Two unequal rooms joined by two doors

The hard box 0 < x < 10, 0 < y < 6 has a thin hard wall at x = 8, open for 0 < y < 1 and 3 < y < 6. Bound the lowest levels of the continuum −∇².

Bounds, including those on the lowest level's shift, are rounded outwards (lower ones down, upper ones up). Gaps, percentages and the shift come from the printed numbers.

Without the wall, the first levels are 17π²/450 = 0.3729 and 61π²/900 = 0.6689. With the doors shut, the first is 25π²/576 = 0.42837. At energy E, the mode sin qy with q = mπ/6 has κ = √(q² − E), and with unit value at the wall and zero at both ends, its slope drops there by D = κ(coth 8κ + coth 2κ).

Weinstein's method lowers the levels by relaxing ψ = 0 on the wall to the single condition ∫gψ dy = 0. Take g = 1 on (1, 1.25), 1 on (1.25, 2.75) and 4 on (2.75, 3), so that G = ∫g sin qy dy = [cos(q) + 3 cos(11q/4) − 4 cos(3q)]/q. At E = 0.415:

m | κ | D | G | G²/D ≤
1 | 0.37529i | −2.275 | 2.4018 | −2.535
2 | 0.8256 | 1.714 | 1.530 | 1.366
3 | 1.433 | 2.875 | −0.731 | 0.186
4 | 1.993 | 3.987 | −0.908 | 0.207
5 | 2.5375 | 5.075 | 0.367 | 0.027
6 | 3.075 | 6.150 | 0.280 | 0.013
7 | 3.608 | 7.216 | −0.886 | 0.109
8 | 4.139 | 8.278 | −0.716 | 0.062
9 | 4.668 | 9.336 | 0.588 | 0.038
10 | 5.196 | 10.39 | 0.711 | 0.049

The later terms add at most 0.243, for a total of at most −0.235. A negative total means that the constraint removes the one level below E, so λ₁ ≥ 0.415. From above, let ψ solve −∇²ψ = Eψ in each room. Across the doors it is piecewise linear, with 0 at the ends and 1 at 0.5, 6 at 3.5 and 6 at 4.5. Its transform is F = [4 sin(q/2) − 2 sin(q) − 12 sin(3q) + 12 sin(7q/2) + 4 sin(9q/2)]/q². At E = 0.418:

m | κ | D | F | F²D ≤
1 | 0.379268i | −3.116 | 8.954 | −249.8
2 | 0.8238 | 1.711 | −8.875 | 134.8
3 | 1.432 | 2.873 | 2.907 | 24.3
4 | 1.9921 | 3.986 | 2.764 | 30.5
5 | 2.537 | 5.074 | −1.293 | 8.5
6 | 3.0743 | 6.149 | −0.405 | 1.1
7 | 3.6077 | 7.215 | 1.276 | 11.8
8 | 4.1386 | 8.277 | 0.888 | 6.6
9 | 4.668 | 9.336 | −0.578 | 3.2
10 | 5.196 | 10.39 | −0.229 | 0.6

The later terms add at most 18.5, for a total of at most −9.9. This has the sign of ∫|∇ψ|² − Eψ², so λ₁ ≤ 0.418. With several functions of each kind the sums become matrices, whose negative eigenvalues count the levels. The first row below starts afresh, with a constant g on each piece of wall and a single hat function in each door, and later rows subdivide these, most finely near the wall's tips.

functions g, ψ | λ₁ | λ₂ | λ₃ | λ₄ | λ₁'s gap/shift | time
1, 2 | 0.4134 to 0.4202 | 0.806 to 0.847 | 1.187 to 1.223 | 1.339 to 1.436 | 58% | 80 ms
6, 5 | 0.41617 to 0.41716 | 0.8254 to 0.8312 | 1.211 to 1.217 | 1.380 to 1.397 | 8.4% | 0.1 s
10, 12 | 0.41646 to 0.41671 | 0.8271 to 0.8285 | 1.212 to 1.214 | 1.384 to 1.388 | 2.1% | 0.1 s
20, 27 | 0.416561 to 0.416583 | 0.8276 to 0.8278 | 1.213 to 1.214 | 1.385 to 1.386 | 0.19% | 0.3 s

The shift of λ₁ from the shut room is 0.01178 to 0.01181, and the table divides by the first. That is 21% of what removing the wall would give, with 67% of it open.